The Lipkin–Meshkov–Glick model with 40 fermions: bounds from sums of squares

40 fermions occupy two 40-fold levels a distance 10 apart, in the multiplet of largest quasi-spin. They have the pair-scattering term −(S₊² + S₋²)/2, an exchange term 2 (S_x² + S_y²) and a one-body mixing −10 S_x. On the 41 states of S = 20, with [S_x, S_y] = iS_z,
H = S_x² + 3 S_y² − 10 S_x + 10 S_z.
Bound the lowest eigenvalue E.

Bounds are rounded outwards (lower ones down, upper ones up). Gaps and percentages come from the printed numbers, unless stated otherwise.

A coherent state along the unit vector n has ⟨S_x²⟩ = 390 n_x² + 10, so ⟨H⟩ = 390 n_x² + 1170 n_y² − 200 n_x + 200 n_z + 40. At n = (0.2, 0, −√0.96), E ≤ −180.35. At the unrounded minimum the curvatures of ⟨H⟩/S are 47.60 and 127.2, so harmonic fluctuations would lower its −180.364 by (√127.2 − √47.60)²/4, to −185.158 (uncertified). With m the projection on the unrounded best n, the states m = 19 and 18 lie 87.4 and 171 above m = 20, and |⟨20|H|18⟩| ≈ 28.5. Mixing m ≥ 18 gives E ≤ −184.993, m ≥ 16 gives E ≤ −185.365 and m ≥ 12 gives E ≤ −185.397.

Berezin–Lieb. H is an integral over coherent-state projectors, which resolve the identity, of a function found by S_x → 21 n_x and S_x² → 21·21.5 n_x² − 10.5. So E is at least that function's minimum on the sphere. The function is 451.5 n_x² + 1354.5 n_y² − 210 n_x + 210 n_z − 42. Adding 108.36 (n² − 1) and completing squares, E ≥ −42 − 108.36 − 105²/559.86 − 105²/108.36 ≥ −271.80.

Real squares. Adding 0.25 times the Casimir S_x² + S_y² + S_z² = 420 gives H + 105 = 1.25 S_x² + 3.25 S_y² + 0.25 S_z² − 10 S_x + 10 S_z. Completing each square, E ≥ −105 − 5²/1.25 − 5²/0.25 ≥ −225.00. Equality would need the sharp values S_x = 4, S_y = 0 and S_z = −20, against ΔS_x ΔS_y ≥ |⟨S_z⟩|/2 = 10.

Complex squares are positive too, and bring in the commutators:
A = 1.206 S_x − 1.959 iS_y − 4.965, A†A = 1.454436 S_x² + 3.837681 S_y² − 11.97558 S_x + 2.362554 S_z + 24.651225,
B = 0.206 S_z − 0.07 iS_y + 4.0205, B†B = 0.0049 S_y² + 0.042436 S_z² − 0.01442 S_x + 1.656446 S_z + 16.16442025.
With 0.206 times the Casimir,
H + 86.52 = 1.206 S_x² + 3.206 S_y² + 0.206 S_z² − 10 S_x + 10 S_z = A†A/1.206 + B†B/0.206 + r S_y² − 4.965²/1.206 − 4.0205²/0.206,
where r = 3.206 − 1.959²/1.206 − 0.07²/0.206 ≈ 5.7×10⁻⁵ > 0. So E ≥ −86.52 − 4.965²/1.206 − 4.0205²/0.206 ≥ −185.429.

Diagonalization gives E ≤ −185.39755, which is about 5.03 below the best coherent state's −180.364. Gaps are shares of that 5.03. The ground state's unrounded moments give ⟨A†A/1.206⟩ ≈ 0.00054, ⟨B†B/0.206⟩ ≈ 0.030 and ⟨r S_y²⟩ ≈ 0.00034. The harmonic estimate is too high by 4.8%. The best sums of squares of polynomials of degree d in the spin give these bounds, beside the (uncertified) moments of their dual solutions. Each row has its own certificate, which isn't printed, so d = 1 can beat the rounded squares above.
d | operators | E ≥ | gap | ⟨S_x²⟩ | ⟨S_y²⟩ | ⟨S_z²⟩ | ⟨S_x⟩ | ⟨S_z⟩ | time
1 | 4 | −185.42817 | 0.61% | 32.79 | 6.00 | 381.21 | 4.12 | −19.51 | 20 ms
2 | 9 | −185.39756 | 0.00020% | 32.72 | 6.02 | 381.25 | 4.12 | −19.50 | 50 ms
exact | – | −185.39756 | – | 32.72 | 6.02 | 381.25 | 4.12 | −19.50 | –

For other spins, with the linear terms multiplied by S/20, the energy, that scale and each method's gap are below. The row S = 20 uses the figures above, and the others unrounded ones.
S | E ≤ | scale | Berezin–Lieb | real squares | d = 1 | d = 2
5 | −5.21 | 1.36 | 1690% | 716% | 1.1% | 0.023%
10 | −37.77 | 2.58 | 1712% | 765% | 1.0% | ≤0.01%
20 | −185.39 | 5.03 | 1718% | 787% | 0.61% | 0.00020%
40 | −810.59 | 9.95 | 1716% | 798% | 0.33% | ≤0.01%
80 | −3380.74 | 19.8 | 1716% | 803% | 0.17% | ≤0.01%